A particle in a polyomino of 13 squares with three partitions

A B C D ·
E F G H I
J K L M ·

A to M are unit squares. Walls of zero thickness stand between C and G, between E and F and between L and M. Bound the lowest eigenvalue λ of the continuum −∇² in the lettered region, with ψ = 0 on its walls. How is the kinetic energy shared between the directions?

Bounds, including the ranges in percent, are rounded outwards (lower ones down, upper ones up). Gaps and those ranges come from the printed bounds.

Enlarging the region lowers λ, so the enclosing 5×3 box gives λ ≥ π²(1/25 + 1/9) ≥ 1.491. Rounding it into a disc of the same area 13 also lowers it (Faber–Krahn), so λ ≥ 2.4048²π/13 ≥ 1.397. Along a wall-to-wall chord of length ℓ, the kinetic energy is at least π²/ℓ² per unit probability. Summed over the axis-parallel chords through a point, 1/ℓ² is 1/16 + 1/9 = 25/144 in A, B, D, F and H; 1/9 + 1/9 = 2/9 in J and K; 1/16 + 1/4 = 5/16 in G; 1/9 + 1/4 = 13/36 in L; 1/16 + 1 = 17/16 in C and I; 1/9 + 1 = 10/9 in E and M. So λ ≥ 25π²/144 ≥ 1.713.

The inscribed 2×2 rectangle FGKL gives λ ≤ π²/2 ≤ 4.935. A better trial state mixes the normalized ground states of four rectangles, each extended by zero: u₁ on FGKL (2×2, level 4.935), u₂ on FGHI (4×1, level 10.49), u₃ on BFK (1×3, level 10.97) and u₄ on JKL (3×1, level 10.97). Where they overlap, (∫uᵢuⱼ, ∫∇uᵢ·∇uⱼ) is (0.360, 1.12) for u₁u₂; (0.486, 1.74) for u₁u₃ and u₁u₄; (0.171, 0.295) for u₂u₃; (0.256, 0.563) for u₃u₄. These are rounded to the safe side, and ψ = 10u₁ + u₂ + u₃ + u₄ has ∫ψ² ≥ 130.494 and ∫|∇ψ|² ≤ 619.646, so λ ≤ 4.749.

Hersch's method gives each shared edge its own number p, and adds p∫ψ² over that edge to the energy on one side and −p∫ψ² on the other, which changes nothing in total. Each square then separates into intervals with these Robin coefficients at their ends (∞ at walls), and λ is at least the lowest square's level. The table gives each interval's two coefficients and its ground state, with rounded constants and coordinates measured within the square, and adds up the exact levels, each rounded down.

square | x ends: ground state | y ends: ground state | level ≥
A | (∞, −1.5): sinh(1.29x) | (2, ∞): sin(2.29(1−y)) | −1.66 + 5.23 = 3.57
B | (1.5, 2.2): cos(1.66x − 0.73) | (−0.7, ∞): sin(0.921(1−y)) | 2.75 + 0.84 = 3.59
C | (−2.2, −2): cosh(2.49(1−x) − 1.1) | (∞, ∞): sin(πy) | −6.22 + 9.86 = 3.64
D | (2, ∞): sin(2.29(1−x)) | (−1.5, ∞): sinh(1.29(1−y)) | 5.23 − 1.66 = 3.57
E | (∞, ∞): sin(πx) | (−2.2, −2): cosh(2.49(1−y) − 1.1) | 9.86 − 6.22 = 3.64
F | (∞, 0.5): sin(1.84x) | (−0.3, 0.7): sin(0.409(1−y) + 0.53) | 3.37 + 0.16 = 3.53
G | (−0.5, 0.4): cosh(0.557(1−x) + 0.90) | (0.8, ∞): sin(1.96(1−y)) | −0.32 + 3.83 = 3.51
H | (−0.4, 2.5): sin(0.797(1−x) + 0.31) | (2.5, 1.5): cos(1.70y − 0.97) | 0.63 + 2.88 = 3.51
I | (−2.5, ∞): sinh(2.46(1−x)) | (∞, ∞): sin(πy) | −6.08 + 9.86 = 3.78
J | (∞, −1.5): sinh(1.29x) | (∞, 2.2): sin(2.33y) | −1.66 + 5.41 = 3.75
K | (1.5, −0.3): sin(0.728x + 0.45) | (∞, 0.3): sin(1.74y) | 0.53 + 3.03 = 3.56
L | (0.3, ∞): sin(1.74(1−x)) | (∞, −0.8): sin(0.759y) | 3.03 + 0.57 = 3.60
M | (∞, ∞): sin(πx) | (∞, −2.5): sinh(2.46y) | 9.86 − 6.08 = 3.78

Hence λ ≥ 3.51, set by G and H. Subdividing tightens this. Each row below uses the optimal p on its grid for the lower bound, and Rayleigh–Ritz with piecewise biquadratic functions for the upper one. Graded parts grow as 1:3:5:… from both ends.

parts per side | numbers p | functions | lower | upper | gap/upper | time
1 | 15 | 29 | 3.56 | 4.31 | 17% | 6 ms
2 equal | 82 | 163 | 3.74 | 4.21 | 11% | 10 ms
4 equal | 372 | 743 | 3.91 | 4.16 | 6.0% | 30 ms
8 equal | 1576 | 3151 | 4.00 | 4.14 | 3.4% | 0.1 s
8 graded | 1576 | 3151 | 4.062 | 4.116 | 1.3% | 0.1 s
16 graded | 6480 | 12959 | 4.094 | 4.111 | 0.41% | 0.6 s

The certificate's 3.51 closes 75% of the gap between the chords' 1.713 and the upper bound 4.111.

Let T be the ground state's kinetic energy along the x axis. Multiplying that term by t is the same as dividing lengths along the axis by √t, and the new level is at most 4.111 + (t − 1)T.

t | lower | upper | hence
0.25 | 2.386 | 2.401 | T ≤ 2.30
0.64 | 3.384 | 3.406 | T ≤ 2.02
0.81 | 3.729 | 3.754 | T ≤ 2.02
1.21 | 4.450 | 4.481 | T ≥ 1.61
1.44 | 4.825 | 4.860 | T ≥ 1.62
4 | 8.083 | 8.153 | T ≥ 1.32

With 4.094 ≤ λ ≤ 4.111, T is 39% to 50% of λ along x (the best trial state has 44.2%).